Second-order bounds on the valence population of F in BeF

BeF has a bond of 1.37 Å, with z pointing from Be to F. Ĥ is the Coulomb Hamiltonian of 9 electrons (4 more are frozen) in 8 orbitals: 3σ² 4σ² 1π⁴ 5σ¹ of Hartree–Fock (ROHF) in cc-pVTZ, and the 3 virtual combinations closest to the ANO-RCC-MB space. Its rounded integrals define a finite-basis problem, not the continuum one. Energies are in Eh, with totals counted from E(ROHF) = −114.159 Eh. The spin-averaged Fock levels are 3σ −1.552 (87% on F), 4σ −0.688 (97% on F), 1π −0.629 (95% on F), 5σ −0.136 (100% on Be), 2π 0.158 (95% on Be) and 6σ 0.413 (84% on Be). Percentages are uncertified weights of orbitals on atoms and, below, of vectors in excitations i → a of the ROHF determinant (only the largest are listed).

ψ is the lowest of 616 ²A₁ states (in C₂v), and A is the valence population of F, the number of electrons in its atomic orbitals. Operators are projected on these states. Atomic orbitals are the valence ANO-RCC-MB functions, projected on the active orbitals and Löwdin-orthogonalized. Enclose ⟨A⟩ in ψ with a width quadratic in the error of the trial states φ: configuration interaction truncated by excitation rank. A sharp floor under the second level may be used. Bounds are rounded outwards. Widths are taken from the printed bounds; other table entries, intermediate steps and diagnostics use unrounded values.

As exceptions, shares of the width and ratios quoted in the text come from the printed numbers. The bound s on the sine of φ's angle to ψ is rounded up.

The one-electron matrix of A has the rounded eigenvalues 0 (×4), 1 (×4). Filling the unrounded ones from either end with 5 up spins and 4 down spins gives A₋ = 1 ≤ A ≤ A₊ = 8. The second ²A₁ level (68% 4σ → 5σ), rounded down, is β = 0.351. A verified Cholesky factorization of Ĥ − β plus a rank-one term proves that only ψ lies below it (this step needs the whole matrix, and is not timed below). Let E and a be the means in φ, r = (Ĥ − E)φ, σ = ‖r‖ and f = (A − a)φ. By Temple and Eckart, the sine of φ's angle to ψ is at most s = σ/√(σ² + (β − E)²).

For x ⊥ φ, subtracting [Ĥ, |x⟩⟨φ| − |φ⟩⟨x|] from A leaves ⟨A⟩ unchanged since ψ is an eigenstate (the hypervirial theorem). In φ, the mean becomes a′ = a − 2⟨r, x⟩ and the spread ρ = ‖f − Kx‖, where K is Ĥ − E projected off φ. Splitting ψ along and across φ then puts ⟨A⟩ between a′ ∓ 2sρ + s²(A∓ − a′ ∓ 2σ‖x‖), and solving Kx ≈ f removes the term linear in s.

CISDTQ has E = −0.0209 and σ = 0.006178, so s = 0.006178/√(0.006178² + 0.3719²) ≈ 0.0167. It has a = 7.40190, ‖f‖ = 0.6499 and ⟨r, f⟩ = −3.92×10⁻⁶. On f, K has mean 1.1117 and root mean square 1.2317, so the best multiple is x = (1.1117/1.2317²) f = 0.733 f, with ρ = 0.6499×√(1 − (1.1117/1.2317)²) ≈ 0.280. With x minimizing ρ among m vectors f, Kf, …:
m | ms | ρ | ‖x‖ | a′ | 2sρ | lower | upper
0 | – | 0.650 | 0 | 7.40190 | 0.0216 | 7.378 | 7.424
1 | 3 | 0.280 | 0.476 | 7.40190 | 0.00929 | 7.390 | 7.412
2 | 8 | 0.172 | 0.673 | 7.40174 | 0.00572 | 7.394 | 7.408
4 | 14 | 0.0707 | 0.821 | 7.40189 | 0.00235 | 7.3977 | 7.4045
8 | 21 | 0.0221 | 0.866 | 7.40185 | 0.000734 | 7.3993 | 7.4028
16 | 29 | 0.00107 | 0.876 | 7.40185 | 3.54×10⁻⁵ | 7.4000 | 7.4021
32 | 44 | 2.10×10⁻⁶ | 0.876 | 7.40185 | 6.98×10⁻⁸ | 7.4000 | 7.4021

At m = 16 the bounds are 7.40185 − 3.54×10⁻⁵ − 0.000276×(6.402 + 0.011) and 7.40185 + 3.54×10⁻⁵ + 0.000276×(0.598 + 0.011). The two terms in ρ are then 3.4% of the width, against 94% at m = 0. The last x is 76% 1π → 2π, 7.9% 3σ → 6σ and 6.0% 4σ → 6σ, and its largest contributions to a′ − a are −1.1×10⁻⁵ (3σ 4σ 1π³ → 2π³ 6σ²), −7.2×10⁻⁶ (4σ² 1π³ → 2π³ 6σ²) and −6.2×10⁻⁶ (3σ² 1π³ → 2π³ 6σ²).

Diagonalization gives 7.401847, from which these errors are counted. Each row uses the first m within 15% of its best width, and the last column divides its width by 0.0682, the distance from ROHF's 7.4700 to the uncertified true 7.4018 (A₋ or A₊ marks a bound no better than that):
φ | dimension | σ | s | error of a | of the last a′ | width at m = 0 | m used | lower | upper | relative width
ROHF | 1 | 0.188 | 0.472 | 0.068 | 0.0097 | 2.7 | 4 | 5.8 | 7.8 | 29
CIS | 12 | 0.188 | 0.472 | 0.066 | 0.0090 | 2.7 | 4 | 5.8 | 7.8 | 29
CISD | 79 | 0.0680 | 0.181 | −0.0029 | 0.0011 | 0.71 | 8 | 7.17 | 7.44 | 4.0
CISDT | 258 | 0.00987 | 0.0266 | 0.00027 | 1.4×10⁻⁵ | 0.075 | 16 | 7.3972 | 7.4024 | 0.076
CISDTQ | 478 | 0.00618 | 0.0167 | 5.1×10⁻⁵ | 3.8×10⁻⁶ | 0.046 | 16 | 7.4000 | 7.4021 | 0.031
CISDTQ5 | 588 | 0.00115 | 0.00309 | 5.6×10⁻⁷ | 9.1×10⁻⁸ | 0.0082 | 32 | 7.401786 | 7.401853 | 0.00098

From CIS to CISDTQ5, s falls 150-fold, the plain width 330-fold and the corrected one 30000-fold. The ROHF value, 7.4699899, is first excluded by CISD, and CISDTQ5 proves that correlation in this space lowers ⟨A⟩ by 0.068136 to 0.068204. The net charge on F, 7 − ⟨A⟩, lies in [−0.401853, −0.401786]. Of the uncertified shift, −0.0682, changes of occupation (chiefly 3σ −0.003, 4σ −0.005, 1π −0.023, 2π +0.023 and 6σ +0.009) supply −0.0266. The other −0.0416 is off-diagonal, A_pq times the density matrix, with its largest term from 1π–2π (4×0.221×(−0.0445) ≈ −0.039).

Changing Be–F from 1.37 Å, with new orbitals, CISDTQ5 gives:
Be–F | ROHF | range | s | m | ρ | a′ | lower | upper
1.20 Å | 7.41 | [1, 8] | 0.0026 | 16 | 0.00051 | 7.346066 | 7.346023 | 7.346073
1.60 Å | 7.539 | [1, 8] | 0.0033 | 32 | 7.5×10⁻⁶ | 7.462784 | 7.462717 | 7.462790
1.80 Å | 7.589 | [1, 8] | 0.0028 | 32 | 3.0×10⁻⁵ | 7.500715 | 7.500667 | 7.500720
2.20 Å | 7.673 | [1, 8] | 0.0013 | 32 | 0.00027 | 7.531436 | 7.531424 | 7.531438

So ⟨A⟩ rises at each step from 1.20 Å to 2.20 Å.